Concavity between exact solutions for a sextic potential in three dimensions

(a) A particle in three dimensions has H = −∇² + V with V = 4r⁶ − 4r⁴ − 31r² (ħ²/2m = 1). E₀ is its lowest energy with angular momentum ℓ = 2. Enclose E₀ using nearby potentials whose lowest states are known in closed form.
(b) As in (a), with V = 4r⁶ − 4r⁴ − 35r² and ℓ = 3.

Bounds, including those on roots, are rounded outwards (lower ones down, upper ones up). Gaps and percentages come from the rounded numbers as printed.

(a) Writing ψ = r²Yf(r), with Y a spherical harmonic, makes f a radial function in 7 dimensions, with ∇²f = f″ + 6f′/r and weight r⁶.

Let λ be the coefficient of r² in V, here −31. The lowest level E(λ) is a minimum of linear functions, so it is concave. With φ = e^(r²/2 − r⁴/2),
  Hφ = [(λ + 17)r² − 7]φ
  H(r²φ) = [(λ + 25)r⁴ − 11r² − 14]φ
  H(r⁴φ) = [(λ + 33)r⁶ − 15r⁴ − 36r²]φ
  H(r⁶φ) = [(λ + 41)r⁸ − 19r⁶ − 66r⁴]φ
At λ = −8N − 17, H keeps polynomials of degree N in r², times φ. The N + 1 eigenfunctions so found have at most N nodes, so they are the lowest.

N = 0, λ = −17: E = −7.

N = 1, λ = −25: the matrix [[−7, −14], [−8, −11]] has the characteristic polynomial E² + 18E − 35, with lowest root −9 − 2√29, between −19.7704 and −19.7703.

N = 2, λ = −33: the matrix [[−7, −14, 0], [−16, −11, −36], [0, −8, −15]] has the characteristic polynomial E³ + 33E² − 165E − 4221, with lowest root between −34.217 and −34.2169.

N = 3, λ = −41: the matrix [[−7, −14, 0, 0], [−24, −11, −36, 0], [0, −16, −15, −66], [0, 0, −8, −19]] has the characteristic polynomial E⁴ + 52E³ − 466E² − 28156E − 13671, with lowest root between −50.2243 and −50.2242.

The chord from N = 1 to 2 lies under the curve, so E₀ ≥ (1/4)(−19.7704) + (3/4)(−34.217) ≥ −30.6054. The chord from N = 3 to 2, continued, lies over it: E₀ ≤ (5/4)(−34.2169) − (1/4)(−50.2243) ≤ −30.215. The chord from N = 0 to 1, continued, lies over it: E₀ ≤ (7/4)(−19.7703) − (3/4)(−7) ≤ −29.348.

A rough trial state does no better. Take f = φ = r⁸ e^(−3r²), so that f′/φ = 8/r − 6r. Averaging over the normalized φ², ⟨rⁿ⁺²⟩/⟨rⁿ⟩ = (n + 23)/12, so ⟨1/r²⟩ = 4/7, ⟨r²⟩ = 23/12, ⟨r⁴⟩ = 575/144 and ⟨r⁶⟩ = 575/64. Then
  kinetic = ⟨36r² − 96 + 64/r²⟩ = 69 − 96 + 256/7 = 67/7
  potential = ⟨4r⁶ − 4r⁴ − 31r²⟩ = 575/16 − 575/36 − 713/12 = −5681/144
and E₀ ≤ 67/7 − 5681/144 = −30119/1008 < −29.8799.

So −30.6054 ≤ E₀ ≤ −30.2150, a gap of 2.5% of the height above the bottom of the well (15.6). Numerically (uncertified) E₀ ≈ −30.45416. On the same scale the lower bound misses it by 0.97%, and the upper bounds −30.2150, −29.3480 and −29.8799 by 1.5%, 7.1% and 3.7%.

(b) Writing ψ = r³Yf(r), with Y a spherical harmonic, makes f a radial function in 9 dimensions, with ∇²f = f″ + 8f′/r and weight r⁸.

Let λ be the coefficient of r² in V, here −35. With φ = e^(r²/2 − r⁴/2),
  Hφ = [(λ + 21)r² − 9]φ
  H(r²φ) = [(λ + 29)r⁴ − 13r² − 18]φ
  H(r⁴φ) = [(λ + 37)r⁶ − 17r⁴ − 44r²]φ
  H(r⁶φ) = [(λ + 45)r⁸ − 21r⁶ − 78r⁴]φ
At λ = −8N − 21, H keeps polynomials of degree N in r², times φ.

N = 0, λ = −21: E = −9.

N = 1, λ = −29: the matrix [[−9, −18], [−8, −13]] has the characteristic polynomial E² + 22E − 27, with lowest root −11 − 2√37, between −23.1656 and −23.1655.

N = 2, λ = −37: the matrix [[−9, −18, 0], [−16, −13, −44], [0, −8, −17]] has the characteristic polynomial E³ + 39E² − 149E − 6075, with lowest root between −38.8055 and −38.8054.

N = 3, λ = −45: the matrix [[−9, −18, 0, 0], [−24, −13, −44, 0], [0, −16, −17, −78], [0, 0, −8, −21]] has the characteristic polynomial E⁴ + 60E³ − 450E² − 38964E − 48951, with lowest root between −55.8454 and −55.8453.

The chord from N = 1 to 2 lies under the curve, so E₀ ≥ (1/4)(−23.1656) + (3/4)(−38.8055) ≥ −34.8956. The chord from N = 3 to 2, continued, lies over it: E₀ ≤ (5/4)(−38.8054) − (1/4)(−55.8454) ≤ −34.5454. The chord from N = 0 to 1, continued, lies over it: E₀ ≤ (7/4)(−23.1655) − (3/4)(−9) ≤ −33.7896.

A rough trial state does no better. Take f = φ = r^(19/2) e^(−7r²/2), so that f′/φ = 19/(2r) − 7r. Averaging over the normalized φ², ⟨rⁿ⁺²⟩/⟨rⁿ⟩ = (n + 28)/14, so ⟨1/r²⟩ = 7/13, ⟨r²⟩ = 2, ⟨r⁴⟩ = 30/7 and ⟨r⁶⟩ = 480/49. Then
  kinetic = ⟨49r² − 133 + 361/(4r²)⟩ = 98 − 133 + 2527/52 = 707/52
  potential = ⟨4r⁶ − 4r⁴ − 35r²⟩ = 1920/49 − 120/7 − 70 = −2350/49
and E₀ ≤ 707/52 − 2350/49 = −87557/2548 < −34.3630.

So −34.8956 ≤ E₀ ≤ −34.5454, a gap of 1.8% of the height above the bottom of the well (19.3). Numerically (uncertified) E₀ ≈ −34.76105. On the same scale the lower bound misses it by 0.70%, and the upper bounds −34.5454, −33.7896 and −34.3630 by 1.1%, 5.0% and 2.1%.